Handy–Bessis bounds for the well exp(3x) − 10 exp(2x) + exp(−x) + exp(−2x)

A particle on the whole line has H = p² + V, with V = exp(3x) − 10 exp(2x) + exp(−x) + exp(−2x) and ħ = 2m = 1. Bound the lowest level, E₀.

Bounds, including derived ones, are rounded outwards (lower ones down, upper ones up). Widths and widening factors come from the printed numbers.

In z = eˣ the potential is z³ − 10z² + z⁻¹ + z⁻², and a prime is d/dx = z d/dz. The lowest state has no node, so μₜ = ∫zᵗψ dx are the moments of a positive measure. For a test function h, (H − E)h = R with
  R = −h″ + (z³ − 10z² + z⁻¹ + z⁻² − E)h.
At E = E₀, ∫Rψ dx = 0. Taking h = zᵗ for any integer t gives
  μₜ₊₃ − 10μₜ₊₂ − [t² + E]μₜ + μₜ₋₁ + μₜ₋₂ = 0
With μ₀ = 1, in terms of E, μ₁, μ₋₁, μ₂ and μ₋₂,
  μ₃ = E − μ₋₁ + 10μ₂ − μ₋₂
  μ₋₃ = 10μ₁ + μ₋₁ + Eμ₋₁ − μ₂ − μ₋₂
  μ₄ = −1 + 10E + μ₁ + Eμ₁ − 11μ₋₁ + 100μ₂ − 10μ₋₂
  μ₋₄ = 10 − 11μ₁ − μ₋₁ − Eμ₋₁ + μ₂ + 5μ₋₂ + Eμ₋₂

Their Hankel matrix must be positive, also when weighted by z. Where that fails, some h has R > 0, which the integral above forbids at E₀. At E = −140,
  h = 0.01z² − 0.3z + 3.14 − 13.3z⁻¹ + 20z⁻² + z⁻³
  h″ = 0.04z² − 0.3z − 13.3z⁻¹ + 80z⁻² + 9z⁻³
  R = 0.01z⁵ − 0.4z⁴ + 6.14z³ − 43.34z² + 111.31z + 240.31 − 1855.86z⁻¹ + 2709.84z⁻² + 137.7z⁻³ + 21z⁻⁴ + z⁻⁵
R is positive for z > 0, with minimum 0.043 at z ≈ 6.59. As h > 0 too, the local energy E + R/h exceeds E, and E₀ > −140 (Barta).
At E = −136,
  h = 0.01z³ − 0.3z² + 3.44z − 19.412 + 60.7z⁻¹ − 110z⁻² + 100z⁻³ + z⁻⁴
  h″ = 0.09z³ − 1.2z² + 3.44z + 60.7z⁻¹ − 440z⁻² + 900z⁻³ + 16z⁻⁴
  R = 0.01z⁶ − 0.4z⁵ + 6.44z⁴ − 52.542z³ + 215.23z² − 252.89z − 1436.892 + 7179.528z⁻¹ − 14488.712z⁻² + 12650.7z⁻³ + 110z⁻⁴ + 101z⁻⁵ + z⁻⁶
R is positive for z > 0, with minimum 0.021 at z ≈ 6.46. Also h > 0, so E₀ > −136.
At E = −90,
  h = 0.001z³ − 0.046z² + 0.812z − 6.795 + 27.83z⁻¹ − 54z⁻² + 40z⁻³ + z⁻⁴
  h″ = 0.009z³ − 0.184z² + 0.812z + 27.83z⁻¹ − 216z⁻² + 360z⁻³ + 16z⁻⁴
  R = 0.001z⁶ − 0.056z⁵ + 1.272z⁴ − 14.834z³ + 91.825z² − 260.077z − 30.784 + 2071.887z⁻¹ − 4632.965z⁻² + 3213.83z⁻³ + 60z⁻⁴ + 41z⁻⁵ + z⁻⁶
R is positive for z > 0, with minimum 0.017 at z ≈ 4.04. Here h changes sign at z ≈ 3.77 and 9.27. Kept only where h < 0, so that hR < 0, the test function is a trial state of energy below E, so E₀ < −90.
The table has the best bounds found as more moments are used, each with an exactly checked h. Diagonalization guides the search for E. The interval's width is relative to the first excitation energy, E₁ − E₀ ≈ 36.5.

moments | matrix size | E₀ | width | seconds
z⁻³ to z³ | 4 | ≥ −149 | — | 0.03
z⁻⁴ to z⁴ | 5 | ≥ −148 | — | 0.03
z⁻⁵ to z⁵ | 6 | ≥ −137 | — | 0.05
z⁻⁶ to z⁶ | 7 | [−134, −103] | 0.85 | 0.06
z⁻⁷ to z⁷ | 8 | [−132.6, −122.8] | 0.27 | 0.06
z⁻⁸ to z⁸ | 9 | [−129.0, −122.8] | 0.17 | 0.08
z⁻¹⁰ to z¹⁰ | 11 | [−128.5, −127.0] | 0.041 | 0.1
z⁻¹² to z¹² | 13 | [−127.79, −127.40] | 0.011 | 0.2
z⁻¹⁴ to z¹⁴ | 15 | [−127.640, −127.51] | 0.0036 | 0.2
z⁻¹⁶ to z¹⁶ | 17 | [−127.633, −127.590] | 0.0012 | 0.3

With moments from z⁻¹⁰ to z¹⁰: leaving out the matrix weighted by z widens the interval to [−129.6, −126.5], by a factor of 2.1.

Let E* be the lowest level for V = exp(3x) − 5 exp(2x) + exp(−x) + exp(−2x). With test functions h,
  R = −h″ + (z³ − 5z² + z⁻¹ + z⁻² − E)h
  μₜ₊₃ − 5μₜ₊₂ − [t² + E]μₜ + μₜ₋₁ + μₜ₋₂ = 0
  μ₃ = E − μ₋₁ + 5μ₂ − μ₋₂
  μ₋₃ = 5μ₁ + μ₋₁ + Eμ₋₁ − μ₂ − μ₋₂
  μ₄ = −1 + 5E + μ₁ + Eμ₁ − 6μ₋₁ + 25μ₂ − 5μ₋₂
At E = −15.4,
  h = 3z² − 47z + 232 − 355z⁻¹ + 200z⁻² + z⁻³
  h″ = 12z² − 47z − 355z⁻¹ + 800z⁻² + 9z⁻³
  R = 3z⁵ − 62z⁴ + 467z³ − 1480.8z² + 1301.2z + 2529.8 − 4932z⁻¹ + 2157z⁻² − 148.6z⁻³ + 201z⁻⁴ + z⁻⁵
R is positive for z > 0, with minimum 2.3 at z ≈ 3.38. Also h > 0, so E* > −15.4.
At E = 10,
  h = 10z³ − 300z² + 3000z − 9800 + 6000z⁻¹ − 1300z⁻² + 100z⁻³ + z⁻⁴
  h″ = 90z³ − 1200z² + 3000z + 6000z⁻¹ − 5200z⁻² + 900z⁻³ + 16z⁻⁴
  R = 10z⁶ − 350z⁵ + 4500z⁴ − 24990z³ + 59210z² − 64590z + 107300 − 73299z⁻¹ + 14395z⁻² + 2800z⁻³ − 1226z⁻⁴ + 101z⁻⁵ + z⁻⁶
R is positive for z > 0, with minimum 1800 at z ≈ 5.01. Here h changes sign at z ≈ 0.373 and 4.82, so E* < 10.
Moments from z⁻¹⁶ to z¹⁶ put E* in [−11.256, −11.2471], and E* − E₀ in [116.3340, 116.3859].